Magnetization steps of spins 1/2 on a hexagonal prism

All 12 sites have spin s = 1/2. H = Σ J Sᵢ·Sⱼ over 18 bonds:
J = 2 on 1–7, 2–8, 3–9, 4–10, 5–11, 6–12
J = 1 on 1–2, 1–6, 2–3, 3–4, 4–5, 5–6, 7–8, 7–12, 8–9, 9–10, 10–11, 11–12
Bound the lowest energy E(S) of each total spin. With M the total Sᶻ, which M are provably the ground state's in H − hM?

Bounds on E(S) are rounded outwards (lower ones down, upper ones up). Gaps, steps and percentages come from the printed numbers.

The polarized state has E(6) = 12×0.25 + 6×0.5 = 6. A magnon Σ uᵢS⁻ᵢ lowers this by ε if εuᵢ = Σⱼ J sⱼ(uᵢ − uⱼ). Here Σⱼ J sⱼ is 2 on every site, which leads to ε(ε − 1/2)²(ε − 3/2)²(ε − 2)²(ε − 5/2)²(ε − 7/2)²(ε − 4) = 0. The largest ε is 4. Magnons are bosons whose hard cores and SᶻSᶻ repulsion (J > 0) only raise the energy, so E(6 − k) ≥ 6 − 4k, and ε is the saturation field. A mode with this ε has u = 1 on {1,3,5,8,10,12} and −1 on {2,4,6,7,9,11}.

For S = 3, split H − 2M into solvable pieces and their symmetry images, whose minima add up to a lower bound. S(A) sums the spins on the sites A, and a ⊗ b → c gives the sizes of two spins and of their sum. M′ is a piece's own M:
  S(1,8)·S(2,7) − M′ is least at 1 ⊗ 1 → 0: −2 − 1×0 = −2 [6 images]
Bonds in several pieces get their full J: 2×1 = 2 on 1–7 (and bonds equivalent by symmetry). The pieces' fields total 2×1 = 2 on every site. The sum is −6×2 = −12, so at M = S, E(S) ≥ −12 + 2S.

A moment bound minimizes ⟨H⟩ requiring only ⟨O†O⟩ ≥ 0 for spin polynomials O of a given degree (at degree 3, scalars and vectors on connected sites), and that S² acts as S(S+1) in the moments used. From degree 2 it also uses two facts about a sector's lowest state: ⟨[H, Sᵢ·Sⱼ×Sₖ]⟩ = 0, and ⟨[O, [H, O]]⟩ ≥ 0 for O = Σ c Sᵢ·Sⱼ. At S = 3 the sizes are 7 (<0.1 s), 97 (0.1 s) and 322 (0.3 s) moments. Certified bounds on E(S), with the pieces retuned for each S:
S | multiplets | magnons ≥ | pieces ≥ | degree 1 ≥ | degree 2 ≥ | degree 3 ≥ | trial ≤
5 | 11 | 2.000 | 2.000 | −8.001 | 1.999 | 1.999 | 2.000
4 | 54 | −2.000 | −2.000 | −11.334 | −1.807 | −1.722 | −1.695
3 | 154 | −6.000 | −6.000 | −14.001 | −5.029 | −4.876 | −4.812
2 | 275 | −10.000 | −8.000 | −16.001 | −7.494 | −7.336 | −7.242
1 | 297 | −14.000 | −10.000 | −17.334 | −9.287 | −9.095 | −9.025
0 | 132 | −18.000 | −12.000 | −18.001 | −10.332 | −10.324 | −10.322

Relative to the spectrum's width, about 6 + 10.322 = 16.322, the worst gaps to the trial energies are 47% for magnons (at S = 0), 10% for pieces (at S = 0), 61% for degree 1 (at S = 5), 1.6% for degree 2 (at S = 1) and 0.58% for degree 3 (at S = 2).

M = S is lowest wherever its trial energy − hS is below the lower bound − hS′ of every other spin S′. That proves these steps below saturation:
  M = 0 between h = 0 and −9.095 + 10.322 = 1.227
  M = 1 between h = −9.025 + 10.324 = 1.299 and −7.336 + 9.025 = 1.689
  M = 2 between h = −7.242 + 9.095 = 1.853 and −4.876 + 7.242 = 2.366
  M = 3 between h = −4.812 + 7.336 = 2.524 and −1.722 + 4.812 = 3.09
  M = 4 between h = −1.695 + 4.876 = 3.181 and 2 + 1.695 = 3.695
  M = 5 between h = 2 + 1.722 = 3.722 and 6 − 2 = 4
The widest of these, at M = 0, spans 31% of the saturation field. The graph is bipartite, so Lieb–Mattis gives S = 0 at h = 0 without any numerics.